The first gap of a non-separable three-dimensional optical lattice, without searching the zone

An atom in the infinite continuum has H = −(∂x² + 0.75∂y² + 0.75∂z²) + V, of period 2π in each coordinate, with

V = −0.8 C₁ − C₂ − 0.6 C₃ − 0.2 C₄ + 0.4 C₅ − 0.2 C₆ − 0.4 C₇
C₁ = cos x
C₂ = cos y
C₃ = cos z
C₄ = cos x cos y
C₅ = cos 2z
C₆ = cos x cos 2y
C₇ = cos x cos y cos z

All quantities are dimensionless, and Eₙ(k) is the nth Bloch level. Bound Δ = min E₂(k) − max E₁(k).

Bounds are rounded outwards (lower ones down, upper ones up). Percentages and bounds on Δ come from the printed numbers.

First compare with separable potentials. For factors in [−1, 1], a product falls short of 1 by at most the sum of their shortfalls, and is at most the mean of their squares. Both bounds are exact at the origin:

−1 + cos x + cos y ≤ C₄ ≤ 1/2 + (1/4) cos 2x + (1/4) cos 2y
−1 + cos x + cos 2y ≤ C₆ ≤ 1/2 + (1/4) cos 2x + (1/4) cos 4y
−2 + cos x + cos y + cos z ≤ C₇ ≤ 1/2 + (1/6) cos 2x + (1/6) cos 2y + (1/6) cos 2z
V ≥ V₋ = −0.4 − 0.8 cos x − (1/6) cos 2x − cos y − (7/60) cos 2y − 0.05 cos 4y − 0.6 cos z + (1/3) cos 2z
V ≤ V₊ = 1.2 − 1.6 cos x − 1.6 cos y − 0.2 cos 2y − cos z + 0.4 cos 2z

Their bands are sums of one-dimensional bands, whose edges are periodic or antiperiodic levels. Leaving out the constants:

axis | V₋: band 1 starts above | V₋: band 2 starts above | V₊: band 1 ends below
x | −0.289 | 0.585 | −0.768
y | −0.477 | 0.507 | −0.946
z | −0.171 | 0.326 | −0.359

So E₁ ≤ 1.2 − 0.768 − 0.946 − 0.359 = −0.873 and, exciting along z, E₂ ≥ −0.4 − 0.289 − 0.477 + 0.326 = −0.84. That proves Δ ≥ 0.033.

Next put walls at x, y, z = ±π. Every Bloch state is allowed by free (Neumann) walls, and every state within hard (Dirichlet) walls obeys any Bloch condition. So at all k, E₂ is at least the second free level N₂, and E₁ at most the first hard level D₁. The box's states separate by parity. Term by term V ≥ −(0.8×1 + 1×1 + 0.6×1 + 0.2×1 + 0.4×1 + 0.2×1 + 0.4×1) = −3.6, and subdividing the cell proves V ≥ v = −2.92.

The factor cosⁿ(x/2) vanishes on the walls, and has ⟨−∂x²⟩ = n²/(8n − 4) and ⟨cos hx⟩ = n!²/[(n − h)!(n + h)!]. The product with n = 2, 3 and 2 has kinetic energy 1/3 + 27/80 + 1/4, and ⟨C₁⟩ = 2/3, ⟨C₂⟩ = 3/4, ⟨C₃⟩ = 2/3, ⟨C₄⟩ = 1/2, ⟨C₅⟩ = 1/6, ⟨C₆⟩ = 1/5 and ⟨C₇⟩ = 1/3. So D₁ ≤ −0.969, which with the bound from V₋ gives Δ ≥ 0.129.

N₂ is the least of the second all-even free level and the other parities' lowest ones.

In large bases of sines and cosines, Ritz's method and a Schur complement, with V ≥ −2.92 on the omitted functions, give:

walls | first function | its energy | lowest level | second level
free | 1 | 0 | [−1.084, −1.083] | [0.244, 0.245]
free | sin(z/2) | 0.4875 | [−0.50302, −0.50301] | –
free | sin(y/2) | 0.6875 | [0.067, 0.068] | –
free | sin(x/2) | 0.65 | [−0.018, −0.017] | –
free | sin(y/2) sin(z/2) | 1.175 | [0.546, 0.547] | –
free | sin(x/2) sin(z/2) | 1.1375 | [0.437, 0.438] | –
free | sin(x/2) sin(y/2) | 1.2875 | [0.827, 0.828] | –
free | sin(x/2) sin(y/2) sin(z/2) | 1.825 | [1.308, 1.309] | –
hard | cos(x/2) cos(y/2) cos(z/2) | −0.675 | [−1.02545, −1.02544] | –

So N₂ ≥ −0.50302, from the sin(z/2) level, D₁ ≤ −1.02544, and Δ ≥ 0.52242. Conversely, E₂ ≤ −0.50301 at k = (0, 0, 1/2) and E₁ ≥ −1.02545 at (1/2, 1/2, 1/2), so Δ ≤ 0.52244. Reflected in the walls, a box's states are Bloch states, and here the walls lose nothing within the precision. Smaller bases, with at least one function for each level, fall short of that upper bound on Δ as follows.

kinetic energy up to | free functions | N₂ ≥ | D₁ ≤ | Δ ≥ | relative shortfall | time
1 | 15 | −1.93 | −0.67 | −1.26 | 341% | 33 ms
2.5 | 40 | −0.86 | −0.87 | 0.01 | 98% | 94 ms
5 | 99 | −0.512 | −1.003 | 0.491 | 6.0% | 37 ms
10 | 247 | −0.50310 | −1.02522 | 0.52212 | 0.061% | 48 ms
20 | 628 | −0.50302 | −1.02544 | 0.52242 | 0.0038% | 88 ms

Moving one pair of walls to 0 and 2π gives N₂ ≥ −1.06 and D₁ ≤ 0.048 for x; N₂ ≥ −1.078 and D₁ ≤ 0.165 for y; N₂ ≥ −1.054 and D₁ ≤ −0.461 for z. Each of these fails to separate the bands.